Is the CCSD density matrix that of any state? ClOF with Cl–O at 3.4 Å, (14e, 9o)

The model geometry is Cs, with these bond lengths in Å: O–F 1.40; Cl–O 1.69. Angle: Cl–O–F 107°. From there Cl–O is set to 3.4 Å, the pieces moving rigidly. H is the Coulomb Hamiltonian of 14 electrons in the 9 natural orbitals of a ¹A′ CASSCF/def2-SVP solution, with 10 inner orbitals (9 a′, 1 a″) kept full. This finite model is defined by its integrals in double precision, and its lower bounds say nothing about the continuum.

Orbitals (Cs labels; main atomic weights):
1 (a″): π(O–F); F 2p 85%, O 2p 15%
2 (a′): on O; O 2s 84%, F 2s 9%
3 (a″): Cl 3pπ
4 (a″): π*(O–F, Cl–O); O 2p 81%, F 2p 14%
5 (a′): F 2p
6 (a′): σ(O–F); F 2p 58%, O 2p 41%
7 (a′): σ(Cl–O); O 2p 49%, Cl 3p 46%
8 (a′): σ*(Cl–O); Cl 3p 54%, O 2p 41%
9 (a′): σ*(O–F); O 2p 53%, F 2p 36%

The determinant Φ with occupations |222222200⟩ lies at −633.0509 hartree. E is H's lowest singlet eigenvalue, in millihartree (mEh) from there, and −E will be called the correlation energy. Which positivity conditions do the CCSD moments break, and does that take the CCSD energy below E?

Energy bounds are rounded outwards (lower ones down, upper ones up), and the Hartree–Fock, MP2, CCSD and CCSD(T) energies towards E. The bounds' gaps, and the percentages that follow, come from the printed numbers.

⟨H⟩ is linear in the one- and two-electron density matrices (the moments), so its minimum under conditions that every state obeys is a lower bound, here certified in interval arithmetic. The minimizing moments are called the optimum. With annihilators a, occupations n = a†a and their total N, ⟨B†B⟩ ≥ 0 for any linear combination B of monomials aa (D), a†a† (Q) or a†a (G). For aaa (T1) or a†aa (T2), the three-electron terms cancel in ⟨B†B + BB†⟩ ≥ 0. The moments are spin-invariant, and obey the sum rules ⟨X(N − 14)⟩ = ⟨XS_z⟩ = 0 for X = 1 or a†a.

Full CI (282 ¹A′ functions) gives a state Ψ with the leading weights |222222200⟩ 0.515, |222222020⟩ 0.418, |222220202⟩ 0.019, |222220022⟩ 0.015, |222211211⟩ 0.0090, |222222110⟩ 0.0068. Another singlet lies only about 0.99 mEh higher, so an optimum may resemble a mixture of states more than Ψ. Ψ proves E ≤ −300.996 and is numerically exact, so a lower bound's gap to that is its own slack. MP2, CCSD (iterated from the CISD amplitudes) and CCSD(T) are floating-point values for the same H, on the restricted Hartree–Fock solution that Φ relaxes to. Its HOMO–LUMO gap is 0.18 hartree. In mEh from Φ, it lies at −1.917, MP2 at −239.546, CCSD at −291.083 and CCSD(T) at −304.233.

The CCSD moments are symmetrized matrix elements between its left (Λ) and right states. They obey the sum rules and give its energy, but since the two states differ, squares need not be positive. Like the optima, they are uncertified. In this selection, n with no arrow counts both spins, and S is an orbital's spin.
rounded mean of | Ψ | CCSD | DQG+T1+T2 | DQG
n₁ | 2.000 | 2.000 | 1.999 | 1.997
n₂ | 1.997 | 1.998 | 1.997 | 1.996
n₃ | 1.997 | 2.000 | 1.985 | 1.963
n₄ | 1.995 | 1.998 | 1.982 | 1.913
n₅ | 1.982 | 1.992 | 1.982 | 1.980
n₆ | 1.910 | 1.917 | 1.909 | 1.904
n₇ | 1.114 | 1.126 | 1.126 | 1.174
n₈ | 0.910 | 0.883 | 0.922 | 0.969
n₉ | 0.096 | 0.088 | 0.097 | 0.105
a†₈↑a†₈↓a₇↓a₇↑ | −0.482 | −0.485 | −0.474 | −0.435
a†₉↑a†₉↓a₆↓a₆↑ | −0.179 | −0.190 | −0.179 | −0.185
a†₉↑a†₉↓a₂↓a₂↑ | −0.030 | −0.029 | −0.030 | −0.037
S₆·S₉ | −0.010 | −0.001 | −0.010 | −0.011
S₅·S₈ | −0.007 | −0.003 | −0.007 | −0.010

An eigenvalue is the least value of a condition's mean square over B with coefficients of norm 1. For the CCSD moments:
condition | eigenvalue | its operator B
D | −0.00057 | 0.69 a₉↓a₈↑ − 0.69 a₉↑a₈↓ − 0.12 a₉↓a₉↑ + …
Q | −0.0015 | 0.45 a†₈↑a†₈↓ + 0.41 a†₇↑a†₇↓ − 0.33 a†₅↑a†₈↓ + 0.33 a†₅↓a†₈↑ − 0.29 a†₆↑a†₇↓ + …
G | −0.0056 | 0.49 a†₆↑a₉↑ + 0.49 a†₆↓a₉↓ − 0.46 a†₅↑a₈↑ − 0.46 a†₅↓a₈↓ + 0.13 a†₈↑a₇↑ + …
T1 | −0.0050 | 0.58 a₉↑a₈↓a₅↑ − 0.48 a₉↑a₈↑a₅↓ − 0.41 a₈↓a₈↑a₆↑ − 0.36 a₇↓a₇↑a₆↑ − 0.24 a₉↑a₈↓a₈↑ + …
T2 | −0.015 | 0.58 a†₈↓a₇↓a₇↑ + 0.42 n₈↓a₈↑ − 0.38 n₇↑a₈↑ − 0.38 n₇↓a₈↑ + 0.19 a†₆↑a₉↑a₅↑ + …

CCSD violates D, for example on orbitals 6 [σ(O–F)], 7 [σ(Cl–O)], 8 [σ*(Cl–O)] and 9 [σ*(O–F)]. Take B₁ = a₇↑a₆↑ and B₂ = a₉↑a₈↑.
rounded mean of | Ψ | CCSD
B₁†B₁ = n₆↑n₇↑ | 0.52948 | 0.52163
B₂†B₂ = n₈↑n₉↑ | 0.02320 | 0.00070
B₁†B₂ = a†₆↑a†₇↑a₉↑a₈↑ | 0.00913 | 0.01997
In the last column the cross term's size exceeds the Cauchy–Schwarz limit √(0.52163×0.00070) = 0.01911. For B = B₁ − 23B₂, ⟨B†B⟩ = 0.52163 + 529×0.00070 − 46×0.01997 = −0.02669, against 12.38230 in Ψ.

CCSD violates Q, for example on orbitals 6 [σ(O–F)], 7 [σ(Cl–O)], 8 [σ*(Cl–O)] and 9 [σ*(O–F)]. Take B₁ = a†₈↑a†₉↑ and B₂ = a†₆↑a†₇↑.
rounded mean of | Ψ | CCSD
B₁†B₁ = (1−n₈↑)(1−n₉↑) = 1 − n₈↑ − n₉↑ + n₈↑n₉↑ | 0.5200 | 0.5152
B₂†B₂ = (1−n₆↑)(1−n₇↑) = 1 − n₆↑ − n₇↑ + n₆↑n₇↑ | 0.0177 | 0.0004
B₁†B₂ = a₉↑a₈↑a†₆↑a†₇↑ = a†₆↑a†₇↑a₉↑a₈↑ | 0.0091 | 0.0200
In the last column the cross term's size exceeds the Cauchy–Schwarz limit √(0.5152×0.0004) = 0.0144. For B = B₁ − 19B₂, ⟨B†B⟩ = 0.5152 + 361×0.0004 − 38×0.0200 = −0.1004, against 6.5639 in Ψ.

CCSD violates G, for example on orbitals 6 [σ(O–F)], 7 [σ(Cl–O)], 8 [σ*(Cl–O)] and 9 [σ*(O–F)]. Take B₁ = a†₈↑a₆↑, B₂ = a†₈↓a₆↓ and B₃ = a†₇↑a₉↑.
rounded mean of | Ψ | CCSD
B₁†B₁ = n₆↑(1−n₈↑) = n₆↑ − n₆↑n₈↑ | 0.5226 | 0.5195
B₂†B₂ = n₆↓(1−n₈↓) = n₆↓ − n₆↓n₈↓ | 0.5226 | 0.5195
B₃†B₃ = (1−n₇↑)n₉↑ = n₉↑ − n₇↑n₉↑ | 0.0200 | 0.0024
B₁†B₂ = a†₆↑a₈↑a†₈↓a₆↓ = −a†₆↑a†₈↓a₈↑a₆↓ | −0.0001 | 0.0013
B₁†B₃ = a†₆↑a₈↑a†₇↑a₉↑ = a†₆↑a†₇↑a₉↑a₈↑ | 0.0091 | 0.0200
B₂†B₃ = a†₆↓a₈↓a†₇↑a₉↑ = a†₆↓a†₇↑a₉↑a₈↓ | 0.0248 | 0.0342
For B = B₁ + B₂ − 17B₃, the last column gives ⟨B†B⟩ = 0.5195 + 0.5195 + 289×0.0024 + 2×0.0013 − 34×0.0200 − 34×0.0342 = −0.1076, against 5.6724 in Ψ.

CCSD violates T1, for example on orbitals 5 [F 2p], 6 [σ(O–F)], 7 [σ(Cl–O)], 8 [σ*(Cl–O)] and 9 [σ*(O–F)]. Take B₁ = a₇↑a₆↑a₅↑ and B₂ = a₉↑a₈↑a₅↑ (braces are anticommutators).
rounded mean of | Ψ | CCSD
{B₁†, B₁} = n₅↑n₆↑n₇↑ + (1−n₅↑)(1−n₆↑)(1−n₇↑) = 1 − n₅↑ − n₆↑ − n₇↑ + n₅↑n₆↑ + n₅↑n₇↑ + n₆↑n₇↑ | 0.52459 | 0.51790
{B₂†, B₂} = n₅↑n₈↑n₉↑ + (1−n₅↑)(1−n₈↑)(1−n₉↑) | 0.01890 | 0.00047
{B₁†, B₂} = [n₅↑ + (1−n₅↑)]a†₆↑a†₇↑a₉↑a₈↑ = a†₆↑a†₇↑a₉↑a₈↑ | 0.00913 | 0.01997
In the last column the cross term's size exceeds the Cauchy–Schwarz limit √(0.51790×0.00047) = 0.01560. For B = B₁ − 19B₂, ⟨B†B + BB†⟩ = 0.51790 + 361×0.00047 − 38×0.01997 = −0.07129, against 7.00055 in Ψ.

CCSD violates T2, for example on orbitals 7 [σ(Cl–O)], 8 [σ*(Cl–O)] and 9 [σ*(O–F)]. Take B₁ = a†₇↓a₈↓a₈↑, B₂ = n₇↓a₇↑, B₃ = n₈↑a₇↑ and B₄ = n₉↑a₇↑, with {B₁†, B₄} = 0.
rounded mean of | Ψ | CCSD
{B₁†, B₁} = (1−n₇↓)n₈↑n₈↓ + n₇↓(1−n₈↑)(1−n₈↓) = n₇↓ − n₇↓n₈↑ − n₇↓n₈↓ + n₈↑n₈↓ | 0.9725 | 0.9782
{B₂†, B₂} = n₇↑n₇↓ + (1−n₇↑)n₇↓ | 0.5569 | 0.5628
{B₃†, B₃} = n₇↑n₈↑ + (1−n₇↑)n₈↑ | 0.4551 | 0.4414
{B₄†, B₄} = n₇↑n₉↑ + (1−n₇↑)n₉↑ | 0.0481 | 0.0441
{B₁†, B₂} = a†₈↑a†₈↓a₇↓a†₇↓a₇↓a₇↑ = a†₈↑a†₈↓a₇↓a₇↑ | −0.4818 | −0.4848
{B₁†, B₃} = a†₈↑a₈↑a₇↑a†₈↑a†₈↓a₇↓ = −a†₈↑a†₈↓a₇↓a₇↑ | 0.4818 | 0.4848
{B₂†, B₃} = n₇↑n₇↓n₈↑ + (1−n₇↑)n₇↓n₈↑ = n₇↓n₈↑ | 0.0161 | 0.0101
{B₂†, B₄} = n₇↑n₇↓n₉↑ + (1−n₇↑)n₇↓n₉↑ = n₇↓n₉↑ | 0.0296 | 0.0436
{B₃†, B₄} = n₇↑n₈↑n₉↑ + (1−n₇↑)n₈↑n₉↑ = n₈↑n₉↑ | 0.0232 | 0.0007
For B = B₁ + B₂ − B₃ − B₄, the last column gives ⟨B†B + BB†⟩ = 0.9782 + 0.5628 + 0.4414 + 0.0441 − 2×0.4848 − 2×0.4848 − 2×0.0101 − 2×0.0436 + 2×0.0007 = −0.0187, against 0.0604 in Ψ.

The lower bounds L are:
conditions | L | gap over −E | seconds
DQ | −556.193 | 85% | 0.6
DQG | −308.234 | 2.4% | 1.1
DQG+T1 | −306.397 | 1.8% | 1.7
DQG+T1+T2 | −301.233 | 0.079% | 25
Each comes with an identity ⟨H⟩ − L = a sum of squares, which holds for any moments that obey the sum rules. Split by condition, the certificates found give, in mEh:
certificate | moments | D | Q | G | T1 | T2 | rounding | ⟨H⟩ − L
DQ | Ψ | 10.399 | 244.798 | – | – | – | 0.000 | 255.197
DQ | CCSD | 9.254 | 255.857 | – | – | – | −0.001 | 265.110
DQG | Ψ | 0.262 | 2.034 | 4.942 | – | – | 0.000 | 7.238
DQG | CCSD | 0.137 | 4.578 | 12.436 | – | – | 0.000 | 17.151
DQG+T1 | Ψ | 0.000 | 1.654 | 2.781 | 0.965 | – | 0.001 | 5.401
DQG+T1 | CCSD | 0.000 | 5.462 | 8.983 | 0.869 | – | 0.000 | 15.314
DQG+T1+T2 | Ψ | 0.000 | 0.052 | 0.001 | 0.000 | 0.182 | 0.002 | 0.237
DQG+T1+T2 | CCSD | 0.000 | 0.249 | 0.009 | 0.000 | 9.892 | 0.000 | 10.150

CCSD is at least 9.913 mEh above E (about 3.3% of −E), although no state has its moments. Only DQG+T1+T2 shows that CCSD(T) is below E, and puts it at least 3.000 mEh below (about 1.0% of −E). MP2 is at least 61.450 mEh above E (about 20% of −E).